N-representability conditions along a potential curve: starting from one Si–N σ and one π bond and one lone pair of SiN⁻ at 1.85 Å

We compare three geometries.
A. SiN⁻, with its nuclei 1.85 Å apart along z.
B. SiN⁻, with its nuclei 2.65 Å apart along z.
C. SiN⁻, with its nuclei 3.90 Å apart along z.

We keep 6 electrons in 5 localized RHF/cc-pVDZ orbitals, and freeze the other 16. Filled in the mean field: 1 = σ(Si–N), 2 = s(Si), 3 = π(Si–N). Empty: 4 = π*(Si–N), 5 = σ*(Si–N).

H = Σ h_pq E_pq + ½ Σ (pq|rs)(E_pq E_rs − δ_qr E_ps), where E_pq = a_p†a_q + b_p†b_q, and a and b annihilate up and down electrons. Our bounds are for this finite model, defined by these rounded integrals, with h_pq = h_qp, (pq|rs) = (qp|rs) = (rs|pq) and all others zero. Repulsion integrals under 12 were replaced by their mean field. All energies are in millihartree. H leaves out the nuclear repulsion and the frozen electrons' energy, which change with the geometry, so only the gaps can be compared between geometries. Each integral is given at A/B/C.
h11 = −2529/−1761/−1402, h22 = −1720/−1671/−1590, h33 = −1824/−1544/−1359, h44 = −1658/−1501/−1366, h55 = −1624/−1544/−1385, h12 = −129/−130/−39, h15 = 199/143/120, h25 = −183/−120/−66, h34 = 213/161/129
(11|11) = 676/446/354, (11|22) = 275/250/213, (11|33) = 454/364/315, (11|44) = 416/335/290, (11|55) = 505/404/324, (22|22) = 424/418/410, (22|33) = 256/234/214, (22|44) = 306/296/276, (22|55) = 314/293/281, (33|33) = 402/367/337, (33|44) = 378/339/312, (33|55) = 378/342/293, (44|44) = 386/345/316, (44|55) = 374/337/295, (55|55) = 433/397/331
(12|12) = 0/21/24, (13|13) = 49/22/15, (14|14) = 19/12/12, (15|15) = 125/144/163, (23|23) = 21/24/28, (24|24) = 48/50/49, (25|25) = 39/43/49, (34|34) = 129/150/179, (35|35) = 21/15/13, (45|45) = 25/18/14
(11|12) = 18/28/14, (11|15) = −133/−98/−106, (11|25) = 65/42/20, (11|34) = −117/−95/−101, (22|15) = 48/79/103, (22|25) = −27/−18/0, (22|34) = 65/85/110, (33|12) = 0/16/0, (33|15) = −73/−87/−93, (33|25) = 40/27/13, (33|34) = −96/−107/−110, (44|15) = −53/−41/−40, (44|25) = 27/19/0, (44|34) = −62/−47/−44, (55|12) = 0/19/0, (55|15) = −68/−65/−44, (55|25) = 36/30/15, (55|34) = −57/−62/−44
(12|25) = 16/29/34, (13|14) = −18/0/0, (13|24) = 15/0/0, (13|45) = 29/17/13, (14|35) = 16/13/12, (15|34) = 97/121/146, (23|24) = 31/34/37, (24|35) = 12/0/0, (24|45) = 14/0/0, (25|34) = −14/0/0

We want one set of conditions that bounds the energy E of the lowest singlet well at all three geometries. Which are needed where? The variational 2-RDM (two-electron reduced density matrix) lower bound, or bootstrap, is a semidefinite program. Its unknowns are the one- and two-body moments (expectation values), and it minimizes ⟨H⟩ under conditions that the true state meets. The moments that it finds, the minimizer, need not be those of any state. They can be taken real, and averaged over spin rotations and the changes of orbitals' signs that leave H unchanged. We start with the sum rules ⟨N⟩ = 6, ⟨E_pq N⟩ = 6⟨E_pq⟩ and ⟨S²⟩ = 0, and with ⟨O†O⟩ ≥ 0 for every O that removes two electrons (the P condition), adds two (Q) or moves one (G). At each step we try further conditions, going on to larger ones, up to a limit, if none gains much. We shortlist them by their results, and from that list keep the cheapest that lowers the largest gap at least nine tenths as much as the best.

For orbital 1, say, α1 = a1†a1, β1 = b1†b1, α1′ = 1 − α1, n1 = E11, m1 = 2 − n1, q1 = n1 − 1, S1 is its spin, and z1 and s1 project on zero and single occupation. Numbers are computed in floating point unless they are called proved. Proved bounds are rounded outwards. Unproved energies and gains can be off by 1 in their last digit, as we round them so that they add up. Working uses the printed numbers, an expectation value given without working uses the unrounded moments, and a 0 may be a small number rounded.

The upper bounds come from trial states. Their main configurations are given as the number of electrons in each orbital, with their weights rounded down.
At A, the lowest singlet eigenvector is at −6916.853, with 22200 90.6%, 22020 6.2%, 12111 1.5%, 02202 0.55%, 21111 0.26%, 20220 0.20%.
At B, the lowest singlet eigenvector is at −5620.749, with 22200 67.2%, 22020 18.3%, 12111 5.3%, 02202 3.8%, 02022 2.2%, 22110 1.3%.
At C, the lowest singlet eigenvector is at −5039.753, with 22200 33.4%, 22020 22.6%, 12111 18.6%, 02202 13.1%, 02022 8.8%, 22110 1.0%.

Step 1. P, Q and G leave gaps of 4.301, 10.791 and 17.083.

We look at A. We show a few of the moments, rounded, in units of 10⁻⁴. We mostly pick ones that differ a lot from the trial state's, or that a test below depends on.
moment | meaning | trial state | minimizer
m3 | holes in π(Si–N) | 1481 | 1596
n4 | electrons in π*(Si–N) | 1525 | 1665
m1n5 | holes in σ(Si–N) times electrons in σ*(Si–N) | 430 | 535
m2n5 | holes in s(Si) times electrons in σ*(Si–N) | 81 | 203
E43² | a pair from π(Si–N) to π*(Si–N) | −4819 | −5054
E51² | a pair from σ(Si–N) to σ*(Si–N) | −1582 | −1812
E52² | a pair from s(Si) to σ*(Si–N) | −611 | −970
Against the trial state, the minimizer changes the terms of H that move no electrons by +6.86. Among the others, it saves most on moving a pair from π(Si–N) to π*(Si–N) (−3.03), then a pair from σ(Si–N) to σ*(Si–N) (−2.88), then two electrons from σ(Si–N) and π(Si–N) to π*(Si–N) and σ*(Si–N) (−2.33).

To find the numbered tests, we scan thousands of simple inequalities at the minimizer, and pick a few that it breaks, favouring short ones with a large estimated gain.

Erdahl's T1 condition is ⟨O†O + OO†⟩ ≥ 0 for any sum O of products of three annihilators. The three-body terms cancel.
(1) This tests the amplitude for moving a pair from s(Si) to σ*(Si–N) with the T1 operators u = a1a5b5, v = b3a4a5 and w = a1a2b2, writing (u,v) for ⟨u†v + vu†⟩.
(u,u) = ⟨α1α5β5 + α1′α5′β5′⟩ = ⟨α1′ − α1′α5 − α1′β5 + α5β5⟩ = 168 − 165 − 102 + 112 = 13
(v,v) = ⟨β3α4α5 + β3′α4′α5′⟩ = ⟨β3′ − β3′α4 − β3′α5 + α4α5⟩ = 798 − 722 − 84 + 74 = 66
(w,w) = ⟨α1α2β2 + α1′α2′β2′⟩ = ⟨1 − α1′ − α2′ − β2′ + α1′α2′ + α1′β2′ + α2′β2′⟩ = 10000 − 168 − 75 − 75 + 23 + 20 + 59 = 9784
(u,v) = ⟨a1†b5†b3a4⟩ = −31
(u,w) = ⟨a5†b5†b2a2⟩ = −485
(v,w) = 0
For O = 19u + 7v + w, (O,O) = 361(13) + 49(66) + 9784 + 266(−31) + 38(−485) + 14(0) = −8965, which is impossible. The trial state gives 3304.

We look at B.
moment | meaning | trial state | minimizer
n4 | electrons in π*(Si–N) | 4960 | 4601
S1·S4 | spin correlation of σ(Si–N) and π*(Si–N) | 20 | 171
S1·S5 | spin correlation of σ(Si–N) and σ*(Si–N) | −47 | −260
S3·S4 | spin correlation of π(Si–N) and π*(Si–N) | −128 | −189
E41E53 | electrons from σ(Si–N) to π*(Si–N) and from π(Si–N) to σ*(Si–N) | −2135 | −265
Against the trial state, the minimizer changes the terms of H that move no electrons by +12.07. Among the others, it saves most on moving two electrons from σ(Si–N) and π(Si–N) to π*(Si–N) and σ*(Si–N) (−31.27).

(2) The spin of π*(Si–N) can't pair fully with π(Si–N) and σ*(Si–N) at once. They have spin j ≤ 1, and its product with a spin ½ is at least −(j + 1)/2. So S4·(S3 + S5) ≥ −s4.
⟨s4 + S3·S4 + S4·S5⟩ = 366 + (−189) + (−258) = −81, which is impossible. The trial state gives 156.

We look at C. The unit is now 10⁻³.
moment | meaning | trial state | minimizer
S1·S4 | spin correlation of σ(Si–N) and π*(Si–N) | −90 | −26
S3·S5 | spin correlation of π(Si–N) and σ*(Si–N) | −90 | −23
E43m1 | an electron from π(Si–N) to π*(Si–N), times holes in σ(Si–N) | 10 | −138
E41E54 | electrons from σ(Si–N) to π*(Si–N) and from π*(Si–N) to σ*(Si–N) | −98 | 124
E51E43 | electrons from σ(Si–N) to σ*(Si–N) and from π(Si–N) to π*(Si–N) | −29 | −326
Against the trial state, the minimizer changes the terms of H that move no electrons by +8.92. Among the others, it saves most on moving two electrons from σ(Si–N) and π(Si–N) to π*(Si–N) and σ*(Si–N) (−79.75).

(3) This tests the amplitude for moving two electrons from σ(Si–N) and π(Si–N) to π*(Si–N) and σ*(Si–N) with the T1 operators u = a1a3b4, v = a3b4a5 and w = a1a3b3.
(u,u) = ⟨α1α3β4 + α1′α3′β4′⟩ = ⟨α1′ − α1′α3 − α1′β4 + α3β4⟩ = 320 − 274 − 89 + 47 = 4
(v,v) = ⟨α3β4α5 + α3′β4′α5′⟩ = ⟨1 − α3 − β4 − α5 + α3β4 + α3α5 + β4α5⟩ = 1000 − 622 − 388 − 323 + 47 + 220 + 145 = 79
(w,w) = ⟨α1α3β3 + α1′α3′β3′⟩ = ⟨α1′ − α1′α3 − α1′β3 + α3β3⟩ = 320 − 274 − 179 + 525 = 392
(u,v) = ⟨−a5†a1 + a5†a1α3 + a5†a1β4⟩ = −(−28) + 15 + (−23) = 20
(u,w) = ⟨−b4†b3α1′ + b4†b3α3⟩ = −(−20) + 6 = 26
(v,w) = ⟨a5†b4†b3a1⟩ = −168
For O = 2u − 2v − w, (O,O) = 4(4) + 4(79) + 392 − 8(20) − 4(26) + 4(−168) = −212, which is impossible. The trial state gives 251. Mixing in 212/463 ≈ 46% of the trial state would repair it, so alone it can close at most that much of the gap.

T2 is like T1, but for products of a creator followed by two annihilators.
(4) This tests the amplitude for moving a pair from π(Si–N) to π*(Si–N) with the T2 operators u = b3†a1a3, v = b3†a1a4 and w = b4†a1a3.
(u,u) = ⟨α1α3β3′ + α1′α3′β3⟩ = ⟨α3 − α1′α3 + α1′β3 − α3β3⟩ = 622 − 274 + 179 − 525 = 2
(v,v) = ⟨α1β3′α4 + α1′β3α4′⟩ = ⟨α4 + α1′β3 − α1′α4 − β3α4⟩ = 388 + 179 − 106 − 47 = 414
(w,w) = ⟨α1α3β4′ + α1′α3′β4⟩ = ⟨α3 − α1′α3 + α1′β4 − α3β4⟩ = 622 − 274 + 89 − 47 = 390
(u,v) = ⟨a4†a3 − a4†a3α1′ − a4†a3β3⟩ = −16 − (−49) − 6 = 27
(u,w) = ⟨b4†b3α1′ − b4†b3α3⟩ = −20 − 6 = −26
(v,w) = ⟨−a4†b4†b3a3⟩ = 361
For O = 2u − v + w, (O,O) = 4(2) + 414 + 390 − 4(27) + 4(−26) − 2(361) = −122, which is impossible. The trial state gives 146.

Braces limit O to some orbitals. Three sets in braces give the orbitals for each of O's three factors. Doublet or quartet limits O to that spin. We can ask that a few orbitals have a positive reduced density matrix, with only the electron numbers and spins that the other orbitals can complete. Its higher moments are new unknowns, shared with any other condition on those orbitals.
A condition's cost is its number of Lagrange multipliers: one for an equation or inequality, and r(r + 1)/2 for each spin block with r rows, which makes 1000 for P, Q and G. Its gain is the rise in the bound when we add it and solve again.
To search for good orbitals for a type of condition, we estimate the gains of many choices at one geometry, solve with up to three of the most promising, and list the best at that geometry. Other candidates may just take the orbitals of a numbered test. In all we solve with 20 conditions, and list 12.
condition | cost | gain at A | gain at B | gain at C | largest gap
(3) alone | 1 | 0.000 | 0.000 | 0.338 | 16.745
(4) with any coefficients | 6 | 0.000 | 0.574 | 0.265 | 16.818
(3) with any coefficients | 6 | 0.000 | 0.589 | 0.353 | 16.730
(2) for every choice of orbitals | 30 | 0.016 | 0.136 | 0.000 | 17.083
T1 on {1,3,4} | 37 | 0.000 | 0.685 | 0.500 | 16.583
quartet T2 on {3,4,5} | 45 | 0.021 | 1.295 | 0.800 | 16.283
quartet T1 | 55 | 0.000 | 0.000 | 0.000 | 17.083
density matrix of {1,2,5} | 91 | 0.853 | 0.561 | 0.325 | 16.758
density matrix of {3,4,5} | 91 | 0.033 | 1.871 | 1.083 | 16.000
density matrix of {1,3,4} | 91 | 0.030 | 2.059 | 1.033 | 16.050
T1 on {1,3}{2,5}{2,4,5} | 157 | 0.418 | 0.637 | 0.000 | 17.083
T1 on {1,3,4,5} | 220 | 0.148 | 2.860 | 3.628 | 13.455
We keep T1 on {1,3,4,5}, and the gaps become 4.153, 7.931 and 13.455.

Step 2. The largest gap is at C. The unit is now 10⁻⁴.
moment | meaning | trial state | minimizer
q3 | excess electrons in π(Si–N) | 1519 | 2422
z2 | s(Si) empty | 11 | 84
m1q3 | holes in σ(Si–N) times excess electrons in π(Si–N) | 884 | 2369
E52n5 | an electron from s(Si) to σ*(Si–N), times electrons in σ*(Si–N) | 171 | 277
E41E53 | electrons from σ(Si–N) to π*(Si–N) and from π(Si–N) to σ*(Si–N) | −6441 | −3781

(5) This tests the amplitude for moving an electron from σ(Si–N) to s(Si) with the T2 operators u = b2†a2a5, v = b1†a2a5 and w = b5†a2a5.
(u,u) = ⟨α2β2′α5 + α2′β2α5′⟩ = ⟨α2′ − α2′β2′ − α2′α5 + β2′α5⟩ = 46
(v,v) = ⟨β1′α2α5 + β1α2′α5′⟩ = ⟨α2′ − β1′α2′ + β1′α5 − α2′α5⟩ = 2662
(w,w) = ⟨α2α5β5′ + α2′α5′β5⟩ = ⟨α5 − α2′α5 + α2′β5 − α5β5⟩ = 1061
(u,v) = ⟨b2†b1α2′ − b2†b1α5⟩ = −354
(u,w) = ⟨b5†b2α2′ − b5†b2α5⟩ = −163
(v,w) = ⟨b5†b1α2′ − b5†b1α5⟩ = 161
For O = 8u + v + w, (O,O) = 64(46) + 2662 + 1061 + 16(−354) + 16(−163) + 2(161) = −1283, which is impossible. The trial state gives 567. So alone it can close at most 1283/1850 ≈ 69% of the gap.

T2′ extends T2 by letting each of its two squares add its own single annihilators, on any of the same orbitals, to O.
We solve with 24 conditions, and list 12. From a long list like this one we also drop some at random, but never the best of all at that geometry.
condition | cost | gain at A | gain at B | gain at C | largest gap
(5) alone | 1 | 0.000 | 0.000 | 0.158 | 13.297
(5) with any coefficients | 6 | 0.000 | 0.001 | 0.182 | 13.273
T1 on {1,2,5} | 37 | 0.125 | 0.058 | 0.040 | 13.415
quartet T2 on {1,2,5} | 45 | 0.068 | 0.147 | 0.242 | 13.213
quartet T1 | 55 | 0.000 | 0.000 | 0.000 | 13.455
density matrices of {1,2,4} and {1,2,5} | 182 | 1.133 | 0.931 | 0.405 | 13.050
density matrices of {1,2,4}, {1,2,5} and {2,4,5} | 273 | 1.277 | 1.096 | 0.930 | 12.525
density matrices of {1,2,3}, {1,2,4}, {1,2,5} and {2,4,5} | 364 | 1.277 | 1.101 | 0.930 | 12.525
T2 on {3,4}†{3,4}{1,2,5} | 378 | 0.469 | 0.390 | 0.140 | 13.315
all of T1 | 875 | 2.003 | 1.434 | 1.296 | 12.159
T2 on {1,3,4,5}†{3,4}{1,3,4,5} | 1386 | 0.632 | 0.813 | 0.881 | 12.574
T2′ on {1,3,4,5} | 2928 | 1.735 | 3.674 | 3.004 | 10.451
We keep T2′ on {1,3,4,5}, and the gaps become 2.418, 4.257 and 10.451.

In one more step we find no promising test that differs much from the earlier ones. We solve with 9 conditions, but the one that we would keep lowers the largest gap by only 15%. We stop without it.

The non-parallelity error, the largest gap less the smallest, has gone from 12.782 to 8.033. For comparison, P, Q and G would leave 2.150, 6.497 and 12.159 with all of T1 at a cost of 875, or 0.126, 1.959 and 8.037 with all of T2′ at a cost of 10455.

For the conditions that we kept, the Lagrange multipliers write H as a constant plus terms with nonnegative expectation values (a sum-of-squares certificate, too long to print). Rounding them and the trial states, checking in exact arithmetic and rounding the result outwards proves −6919.271 ≤ E(A) ≤ −6916.852, −5625.006 ≤ E(B) ≤ −5620.748 and −5050.204 ≤ E(C) ≤ −5039.752.
Evaluating the certificate in the trial state shows where the remaining gap at C is, rounded so as to add up: 0.021 in P, 0.736 in Q, 5.912 in G and 3.782 in T2′ on {1,3,4,5}. The other condition has under 0.001.